Covering a molecule with small reduced density matrices: 8 electrons in 8 orbitals of triplet formaldoxime with its H4–C–N–O dihedral at 100°

Triplet formaldoxime (CH₃NO, SMILES C=NO), turned about its C–N bond so that the dihedral H4–C–N–O is 100° (from 95°). Bond lengths in Å: C–N 1.32; C–H4, C–H5 1.08. We keep 8 electrons in 8 atom-centred combinations of ROHF/6-31G* orbitals of the triplet, and freeze the other 16. They are 1 = sp(C→N), 2 = sp(N→C), 3 = sp(C→H4), 4 = s(H4), 5 = sp(C→H5), 6 = s(H5), 7 = p(N), 8 = p(C).

H = Σ h_pq E_pq + ½ Σ (pq|rs)(E_pq E_rs − δ_qr E_ps), where E_pq = a_p†a_q + b_p†b_q, and a and b annihilate up and down electrons. Our bounds are for this finite model, defined by these rounded integrals, with h_pq = h_qp, (pq|rs) = (qp|rs) = (rs|pq) and all others zero. Repulsion integrals under 12 were replaced by their mean field. All energies are in millihartree.
h11 = −3884, h22 = −3798, h33 = −3806, h44 = −2738, h55 = −3802, h66 = −2737, h77 = −3069, h88 = −3406, h12 = −647, h13 = −48, h14 = −98, h15 = −48, h16 = −96, h17 = −2, h18 = −35, h23 = −30, h24 = −58, h25 = −32, h26 = −57, h27 = 6, h28 = −26, h34 = −407, h35 = −5, h36 = −89, h37 = 99, h38 = −19, h45 = −89, h46 = −65, h47 = −45, h56 = −395, h57 = −101, h58 = −31, h67 = 44, h68 = 8, h78 = −26
(11|11) = 795, (11|22) = 574, (11|33) = 640, (11|44) = 369, (11|55) = 639, (11|66) = 370, (11|77) = 419, (11|88) = 547, (22|22) = 1008, (22|33) = 410, (22|44) = 270, (22|55) = 409, (22|66) = 271, (22|77) = 710, (22|88) = 413, (33|33) = 820, (33|44) = 505, (33|55) = 640, (33|66) = 370, (33|77) = 324, (33|88) = 550, (44|44) = 814, (44|55) = 370, (44|66) = 254, (44|77) = 235, (44|88) = 350, (55|55) = 821, (55|66) = 505, (55|77) = 324, (55|88) = 550, (66|66) = 813, (66|77) = 234, (66|88) = 350, (77|77) = 682, (77|88) = 346, (88|88) = 514
(12|12) = 18, (13|13) = 61, (15|15) = 60, (18|18) = 53, (27|27) = 82, (34|34) = 14, (35|35) = 58, (38|38) = 58, (56|56) = 14, (58|58) = 58
(11|12) = 35, (11|13) = 18, (11|14) = 25, (11|15) = 17, (11|16) = 25, (11|18) = 23, (11|34) = −22, (11|35) = −48, (11|36) = 26, (11|45) = 27, (11|56) = −22, (22|12) = 24, (22|13) = 19, (22|14) = 19, (22|15) = 20, (22|16) = 19, (22|23) = −40, (22|25) = −39, (22|35) = −43, (22|36) = 16, (22|45) = 16, (22|56) = −12, (33|13) = 19, (33|15) = −52, (33|16) = 25, (33|18) = 13, (33|23) = 22, (33|25) = 19, (33|35) = 16, (33|36) = 29, (33|37) = 20, (33|56) = −22, (44|13) = 14, (44|14) = −30, (44|15) = −37, (44|16) = 12, (44|23) = 13, (44|34) = 23, (44|35) = 14, (44|36) = 18, (44|45) = −28, (55|13) = −52, (55|14) = 26, (55|15) = 18, (55|18) = 13, (55|23) = 19, (55|25) = 22, (55|34) = −23, (55|35) = 15, (55|38) = −12, (55|45) = 29, (55|57) = −19, (66|13) = −37, (66|14) = 12, (66|15) = 13, (66|16) = −30, (66|25) = 13, (66|35) = 14, (66|36) = −28, (66|45) = 18, (66|56) = 23, (77|13) = 15, (77|14) = 14, (77|15) = 15, (77|16) = 14, (77|23) = −26, (77|25) = −27, (77|35) = −33, (88|14) = 12, (88|16) = 12, (88|18) = 27, (88|36) = 13, (88|38) = 12, (88|45) = 13, (88|58) = 13
(13|15) = −24, (13|16) = 12, (13|27) = −17, (13|35) = −25, (13|36) = 12, (14|15) = 13, (15|27) = 16, (15|35) = −26, (15|45) = 12, (18|38) = 25, (18|58) = 25, (27|78) = −14, (38|58) = 26

We want to raise a lower bound on the energy E of the lowest triplet by treating small clusters of orbitals exactly. Which clusters should they be, and how much does it matter that they agree where they overlap? The variational 2-RDM (two-electron reduced density matrix) lower bound, or bootstrap, is a semidefinite program. Its unknowns are the one- and two-body moments (expectation values), and it minimizes ⟨H⟩ under conditions that the true state meets. The moments that it finds, the minimizer, need not be those of any state. They can be taken real, and averaged over spin rotations. For an open shell, averaging over rotations makes the program smaller but the bound weaker. We start with the sum rules ⟨N⟩ = 8, ⟨E_pq N⟩ = 8⟨E_pq⟩ and ⟨S²⟩ = 2, and with ⟨O†O⟩ ≥ 0 for every O that removes two electrons (the P condition), adds two (Q) or moves one (G). At each step we try several further conditions, and keep the cheapest that gains at least nine tenths as much as the best.

For orbital 1, say, α1 = a1†a1, β1 = b1†b1, α1′ = 1 − α1, n1 = E11, q1 = n1 − 1, S1 is its spin, and s1 projects on single occupation. A configuration lists the number of electrons in each orbital. The upper bound comes from a trial state, here the lowest triplet eigenvector, at −18111.247. Its main configurations, with their weights rounded down, are 11111111 17.3%, 02111111 9.1%, 11112011 7.9%, 11201111 7.9%, 20111111 4.7%, 02112011 4.5%. Numbers are computed in floating point unless they are called proved. Proved bounds are rounded outwards. Unproved energies and gains can be off by 1 in their last digit, as we round them so that they add up. Working uses the printed numbers, an expectation value given without working uses the unrounded moments, and a 0 may be a small number rounded.

Step 1. P, Q and G give −18133.157, which leaves a gap of 21.910. We show a few of the moments, rounded, in units of 10⁻³. We mostly pick ones that differ a lot from the trial state's, or that a test below depends on.
moment | meaning | trial state | minimizer
S1·S2 | spin correlation of sp(C→N) and sp(N→C) | −411 | −422
S1·S7 | spin correlation of sp(C→N) and p(N) | −22 | −45
S1·S8 | spin correlation of sp(C→N) and p(C) | 11 | 20
S2·S7 | spin correlation of sp(N→C) and p(N) | 22 | 43
S5·S8 | spin correlation of sp(C→H5) and p(C) | 25 | 35
E73 | an electron from sp(C→H4) to p(N) | −186 | −202
E75 | an electron from sp(C→H5) to p(N) | 188 | 205
Against the trial state, the minimizer changes the terms of H that move no electrons by −23.45. Among the others, it saves most on moving an electron from sp(C→H5) to p(N) (−3.95), then an electron from sp(C→H4) to p(N) (−3.79), then an electron from sp(C→N) to sp(C→H4) (−2.80).

Erdahl's T1 condition is ⟨O†O + OO†⟩ ≥ 0 for any sum O of products of three annihilators. The three-body terms cancel. T2 is like T1, but for products of a creator followed by two annihilators. The negative eigenvalues of the whole T1 matrix, over spin orbitals, add up to −443 in those units, with most weight on products of the orbitals 568 (5%), 348 (5%), 128 (4%) and 127 (3%). Those of T2 add up to −1908, led by 1†34 (1%), 1†56 (1%), 8†56 (1%) and 8†34 (1%).

To find the numbered tests, we scan thousands of simple inequalities at the minimizer, and pick a few that it breaks, favouring short ones with a large estimated gain.

(1) This tests the spins and occupations of sp(C→N), sp(N→C) and p(N) with the T2 operators u = b1†a1a2, v = b7†a2a7 and w = b8†a2a8, writing (u,v) for ⟨u†v + vu†⟩.
(u,u) = ⟨α1β1′α2 + α1′β1α2′⟩ = ⟨½ s1 + ⅔ S1·S2⟩ = ½(564) + ⅔(−422) ≈ 0.7
(v,v) = ⟨α2α7β7′ + α2′α7′β7⟩ = ⟨½ s7 + ⅔ S2·S7⟩ = ½(928) + ⅔(43) ≈ 493
(w,w) = ⟨α2α8β8′ + α2′α8′β8⟩ = ⟨½ s8 + ⅔ S2·S8⟩ = ½(992) + ⅔(−17) ≈ 485
(u,v) = ⟨a1†b7†b1a7⟩ = ⟨−⅔ S1·S7⟩ = −⅔(−45) = 30
(u,w) = ⟨a1†b8†b1a8⟩ = ⟨−⅔ S1·S8⟩ = −⅔(20) ≈ −13.3
(v,w) = ⟨−a7†b8†b7a8⟩ = ⟨⅔ S7·S8⟩ = ⅔(220) ≈ 147
For O = 19u − v + w, (O,O) = 361(0.7) + 493 + 485 − 38(30) + 38(−13.3) − 2(147) ≈ −709, which is impossible. The trial state gives 637.

(2) This tests the spins and occupations of sp(C→N), sp(N→C) and p(N) with the T1 operators u = a1a2b7 and v = b1a2a7.
(u,u) = ⟨α1α2β7 + α1′α2′β7′⟩ = ⟨¼ + ¼ q1q2 + ¼ q1q7 + ¼ q2q7 + ⅓ S1·S2 − ⅓ S1·S7 − ⅓ S2·S7⟩ = 250 + ¼(−435) + ¼(21) + ¼(−22) + ⅓(−422) − ⅓(−45) − ⅓(43) = 1
(v,v) = ⟨β1α2α7 + β1′α2′α7′⟩ = ⟨¼ + ¼ q1q2 + ¼ q1q7 + ¼ q2q7 − ⅓ S1·S2 − ⅓ S1·S7 + ⅓ S2·S7⟩ = 250 + ¼(−435) + ¼(21) + ¼(−22) − ⅓(−422) − ⅓(−45) + ⅓(43) = 311
(u,v) = ⟨−a1†b7†b1a7⟩ = ⟨⅔ S1·S7⟩ = ⅔(−45) = −30
For O = 11u + v, (O,O) = 121(1) + 311 + 22(−30) = −228, which is impossible. The trial state gives 156.

We can ask that a few orbitals have a positive reduced density matrix, with only the electron numbers and spins that the other orbitals can complete. Its higher moments are new unknowns, shared with any other condition on those orbitals.
A condition's cost is its number of Lagrange multipliers: one for an equation or inequality, and r(r + 1)/2 for each spin block with r rows, which makes 6304 for P, Q and G. Its least eigenvalue is that of its matrix at the current minimizer, in the moments' units, with a row for each distinct product of operators. Its gain is the rise in the bound when we add it and solve again. A density matrix has a row for each allowed state. Higher moments are chosen to make the least eigenvalue as large as possible, even where kept conditions share them.
We rank the small sets of orbitals by an estimate of their gain, and try the leading ones and a few others. Once we have kept two sets of four orbitals, we rank only sets of three, and try a set of four only if a test points to it or it was a runner-up in the last step.
condition | cost | least eigenvalue | gain
density matrix of {1,2,7} | 105 | −0.36 | 1.097
density matrix of {1,2,8} | 105 | −0.36 | 0.390
density matrix of {3,4,7} | 105 | −0.35 | 0.231
density matrix of {6,7,8} | 105 | −0.06 | 0.014
density matrix of {1,2,5,7} | 943 | −0.10 | 1.986
density matrix of {1,2,7,8} | 943 | −0.11 | 2.477
We keep the density matrix of {1,2,7,8}, and the gap falls to 19.433.

T2′ extends T2 by letting each of its two squares add its own single annihilators, on any of the same orbitals, to O. Braces limit O to some orbitals. Doublet or quartet limits O to that spin. An independent density matrix keeps its higher moments to itself, which matters only if it has two or more orbitals in common with another. Three-positivity is ⟨O†O⟩ ≥ 0 for every O with terms of degree one and three, with the three-body moments as new unknowns.
How much of that density matrix was needed? Each of these follows from it, and is tried in its place.
condition | cost | least eigenvalue | gain | part of its gain
T1 on {1,2,7,8} | 220 | −3.8 | 1.162 | 47%
quartet T2 on {1,2,7,8} | 300 | −2.8 | 0.958 | 39%
density matrices of {1,2,7}, {1,2,8}, {1,7,8} and {2,7,8} | 420 | −0.38 | 1.521 | 61%
independent density matrices of {1,2,7}, {1,2,8}, {1,7,8} and {2,7,8} | 420 | – | 1.397 | 56%
T2′ on {1,2,7,8} | 2928 | −6.0 | 1.930 | 78%
T1 on {1,2,7,8} plus T2′ on {1,2,7,8} | 3148 | – | 1.944 | 78%
three-positivity on {1,2,7,8} | 5732 | −5.7 | 2.343 | 95%

Step 2.
moment | meaning | trial state | minimizer
S3·S8 | spin correlation of sp(C→H4) and p(C) | 25 | 34
S5·S6 | spin correlation of sp(C→H5) and s(H5) | −415 | −424
S5·S8 | spin correlation of sp(C→H5) and p(C) | 25 | 35
E73 | an electron from sp(C→H4) to p(N) | −186 | −203
E75 | an electron from sp(C→H5) to p(N) | 188 | 205

(3) This tests the amplitude for moving an electron from s(H5) to p(N) with the T1 operators u = a5a6b8, v = a5a7b8 and w = b5a6a8.
(u,u) = ⟨α5α6β8 + α5′α6′β8′⟩ = ⟨¼ + ¼ q5q6 + ¼ q5q8 + ¼ q6q8 + ⅓ S5·S6 − ⅓ S5·S8 − ⅓ S6·S8⟩ = 6
(v,v) = ⟨α5α7β8 + α5′α7′β8′⟩ = ⟨¼ + ¼ q5q7 + ¼ q5q8 + ¼ q7q8 + ⅓ S5·S7 − ⅓ S5·S8 − ⅓ S7·S8⟩ = 150
(w,w) = ⟨β5α6α8 + β5′α6′α8′⟩ = ⟨¼ + ¼ q5q6 + ¼ q5q8 + ¼ q6q8 − ⅓ S5·S6 − ⅓ S5·S8 + ⅓ S6·S8⟩ = 275
(u,v) = ⟨−a7†a6 + a7†a6α5 + a7†a6β8⟩ = ⟨⅙ E76q5 + ⅓ E76q8 − ⅙ E56E75 + ⅙ E86E78⟩ = −32
(u,w) = ⟨−a5†b8†b5a8⟩ = ⟨⅔ S5·S8⟩ = 23
(v,w) = 0
For O = 14u + 3v − w, (O,O) = 196(6) + 9(150) + 275 + 84(−32) − 28(23) − 6(0) = −531, which is impossible. The trial state gives 259.

condition | cost | least eigenvalue | gain if independent | gain
density matrix of {1,6,7} | 105 | 0.84 | 0.000 | 0.000
density matrix of {3,4,7} | 105 | −0.37 | – | 0.241
density matrix of {5,6,7} | 105 | −0.34 | – | 0.236
density matrix of {5,6,8} | 105 | −0.38 | – | 0.347
density matrix of {1,2,5,7} | 943 | −0.05 | 0.477 | 0.591
density matrix of {3,4,7,8} | 943 | −0.12 | 1.289 | 1.291
density matrix of {5,6,7,8} | 943 | −0.13 | 1.297 | 1.299
We keep the density matrix of {5,6,7,8}, and the gap falls to 18.134.

Step 3.
moment | meaning | trial state | minimizer
S3·S4 | spin correlation of sp(C→H4) and s(H4) | −415 | −425
S3·S8 | spin correlation of sp(C→H4) and p(C) | 25 | 34
S4·S7 | spin correlation of s(H4) and p(N) | 18 | 26
E51 | an electron from sp(C→N) to sp(C→H5) | 0 | 5
E73 | an electron from sp(C→H4) to p(N) | −186 | −202

The negative eigenvalues of T1 add up to −399, led by 348 (5%), 568 (5%), 128 (3%) and 347 (3%). Those of T2 add up to −1739, led by 1†56 (1%), 8†34 (1%), 1†34 (1%) and 3†34 (1%).

(4) This tests the amplitude for moving an electron from s(H4) to p(N) with the T1 operators u = a3a4b8, v = a3a7b8 and w = b3a4a8.
(u,u) = ⟨α3α4β8 + α3′α4′β8′⟩ = ⟨¼ + ¼ q3q4 + ¼ q3q8 + ¼ q4q8 + ⅓ S3·S4 − ⅓ S3·S8 − ⅓ S4·S8⟩ = 6
(v,v) = ⟨α3α7β8 + α3′α7′β8′⟩ = ⟨¼ + ¼ q3q7 + ¼ q3q8 + ¼ q7q8 + ⅓ S3·S7 − ⅓ S3·S8 − ⅓ S7·S8⟩ = 149
(w,w) = ⟨β3α4α8 + β3′α4′α8′⟩ = ⟨¼ + ¼ q3q4 + ¼ q3q8 + ¼ q4q8 − ⅓ S3·S4 − ⅓ S3·S8 + ⅓ S4·S8⟩ = 276
(u,v) = ⟨−a7†a4 + a7†a4α3 + a7†a4β8⟩ = ⟨⅙ E74q3 + ⅓ E74q8 − ⅙ E34E73 + ⅙ E84E78⟩ = 32
(u,w) = ⟨−a3†b8†b3a8⟩ = ⟨⅔ S3·S8⟩ = 23
(v,w) = 0
For O = 11u − 2v − w, (O,O) = 121(6) + 4(149) + 276 − 44(32) − 22(23) + 4(0) = −316, which is impossible. The trial state gives 177.

condition | cost | least eigenvalue | gain if independent | gain
density matrix of {1,2,5} | 105 | −0.04 | 0.072 | 0.125
density matrix of {1,5,7} | 105 | 0.69 | 0.000 | 0.000
density matrix of {3,4,7} | 105 | −0.45 | – | 0.353
density matrix of {3,4,8} | 105 | −0.36 | – | 0.334
density matrix of {3,4,7,8} | 943 | −0.13 | 1.264 | 1.265
We keep the density matrix of {3,4,7,8}, and the gap falls to 16.869.

In one more step we solve with 4 conditions, but the one that we would keep narrows the gap by under 1%. We stop without it.

These three additions cost 2829. Leaving out each addition in turn would lose 2.361, 1.273 and 1.265. For comparison, P, Q and G would leave 6.361 with all of T1 at a cost of 15792, or 0.706 with all of T2′ at a cost of 164856.

For the member of the multiplet with Sz = S, which S₊ annihilates, instead of the average over rotations, P, Q and G alone would cost 18200 and leave an energy gap of 8.009.

For the conditions that we kept, the Lagrange multipliers write H as a constant plus terms with nonnegative expectation values (a sum-of-squares certificate, too long to print). Rounding them and the trial state, checking in exact arithmetic and rounding the result outwards proves −18128.118 ≤ E ≤ −18111.247.
Evaluating the certificate in the trial state shows where the remaining gap is, rounded so as to add up: 2.249 in P, 1.963 in Q, 10.692 in G, 0.737 in the density matrix of {1,2,7,8}, 0.615 in the density matrix of {5,6,7,8} and 0.613 in the density matrix of {3,4,7,8}.